Closed-walk bounds for the Γ-matrix Kitaev model on a 1/4-depleted kagome lattice, K = (3, 2, 1, 2)

Spins 3/2, each with five anticommuting Hermitian matrices Γ that square to 1, sit on an infinite kagome lattice with 1/4 of its sites removed. Its 2D cell has nine sites (A1 to A3, B1 to B6), and A2(0,−1) is A2 shifted by (0,−1) cells. Each cell's 15 bonds form four symmetry classes:
class 1, K₁ = 3: B1–B2, B3–B5, B4–B6 (making dimers)
class 2, K₂ = 2: A1–B4, A1–B6, A2–B3, A2–B5, A3–B1, A3–B2 (making three-site paths)
class 3, K₃ = 1: B1–B4, B2–B3, B5–B6 (making dimers)
class 4, K₄ = 2: A1–A2(0,−1), A1–A3(1,−1), A2–A3(1,0) (making triangles)
A site uses a different Γ for each of its bonds in H = Σ K ΓᵢΓⱼ. Bound the ground-state energy per site, e, without assuming a flux sector.

Bounds are rounded outwards (lower ones down, upper ones up). Gaps come from the printed bounds.

Kitaev's mapping turns H into free Majorana fermions with conserved bond signs uᵢⱼ = −uⱼᵢ = ±1. For the best signs, e = −⟨|ε|⟩/2, averaged over the eigenvalues ε of Mᵢⱼ = iKuᵢⱼ. Row sums show |ε| ≤ 8. The moments μₙ = ⟨εⁿ⟩ count closed walks, and odd loops cancel against their reverses. Let w₁, w₂ be the mean product of iu around these loops, from −1 (π flux) to 1:
w₁: B1–B2–B3–B5–B6–B4, one hexagon a cell
w₂: A1–B4–B1–B2–B3–A2–B5–B6, three octagons a cell
With ΣK² = 16 at A1 and 14 at B1,
  μ₂ = 44/3
  μ₄ = 1036/3
  μ₆ = 9304 + 36w₁
  μ₈ = 808268/3 + 2592w₁ + 256w₂
  μ₁₀ = 24444824/3 + 129780w₁ + 22400w₂

Cauchy–Schwarz gives e ≥ −√μ₂/2 ≥ −1.9149. An even polynomial that touches t = |ε| from above at 2 and 5 uses more:
  5900 + 2211t² − 68t⁴ + t⁶ − 6860t = (t − 2)²(t − 5)²(59 + 14t + t²) ≥ 0.
Averaging gives 6860⟨|ε|⟩ ≤ 72448/3 + 36w₁, which is at most 72556/3, at w₁ = 1. So e ≥ −18139/10290 > −1.7628.

For a trial sector, take u = 1 along each bond as listed, but −1 on A1–B6, B2–B3 and B4(0,1)–B6(0,1), repeated by (1,0) and (1,−2). Then w₁ = 1 and w₂ = −1, and this sector has μ₄ = 1036/3 and μ₆ = 9340. Hölder's inequality gives e ≤ −√(μ₂³/μ₄)/2 ≤ −1.5112, and polynomials under |ε| of degree 8, 12, 16 and 60 give −1.6257, −1.6588, −1.6769 and −1.6939. An uncertified band sum is −1.6941.

Any even polynomial above |ε| on [0, 8] bounds e from below once every loop is given its worst flux. A linear program picks one of each degree, and Sturm's theorem checks it. The last two columns describe the uncertified optimum, and like the gap they use the loop relations.
degree | loop types | e ≥ | with loop relations | relative gap to −1.6939 | touches at t | w₁, w₂
2 | 0 | −1.9149 | −1.9149 | 13% | 3.8 | –
4 | 0 | −1.8491 | −1.8491 | 9.2% | 3.5, 8.0 | –
6 | 1 | −1.7571 | −1.7571 | 3.7% | 2.2, 5.3 | 1
8 | 2 | −1.7475 | −1.7475 | 3.2% | 2.0, 5.1, 8.0 | 1, −1
10 | 2 | −1.7195 | −1.7195 | 1.5% | 1.4, 4.0, 5.7 | 1, −1
12 | 3 | −1.7173 | −1.7173 | 1.4% | 1.3, 3.9, 5.6, 8.0 | 1, −1
14 | 13 | −1.7113 | −1.7112 | 1.0% | 1.1, 3.4, 4.7, 5.7 | 1, −1
16 | 63 | −1.7106 | −1.7104 | 0.97% | 1.1, 3.3, 4.6, 5.7, 8.0 | 1, −1
18 | 227 | −1.7082 | −1.7069 | 0.77% | 0.9, 2.6, 4.0, 5.3, 5.8 | 1, −1
The 3195 loop relations at degree 18 are among the linear inequalities that follow when two loops' signs fix that of a third.

The best lower bound is the table's entry for degree 18 with loop relations, from a separate polynomial that isn't printed. So −1.7069 ≤ e ≤ −1.6939. The 0.013 between the bounds is too wide for this energy argument to fix the sign of w₁ or w₂.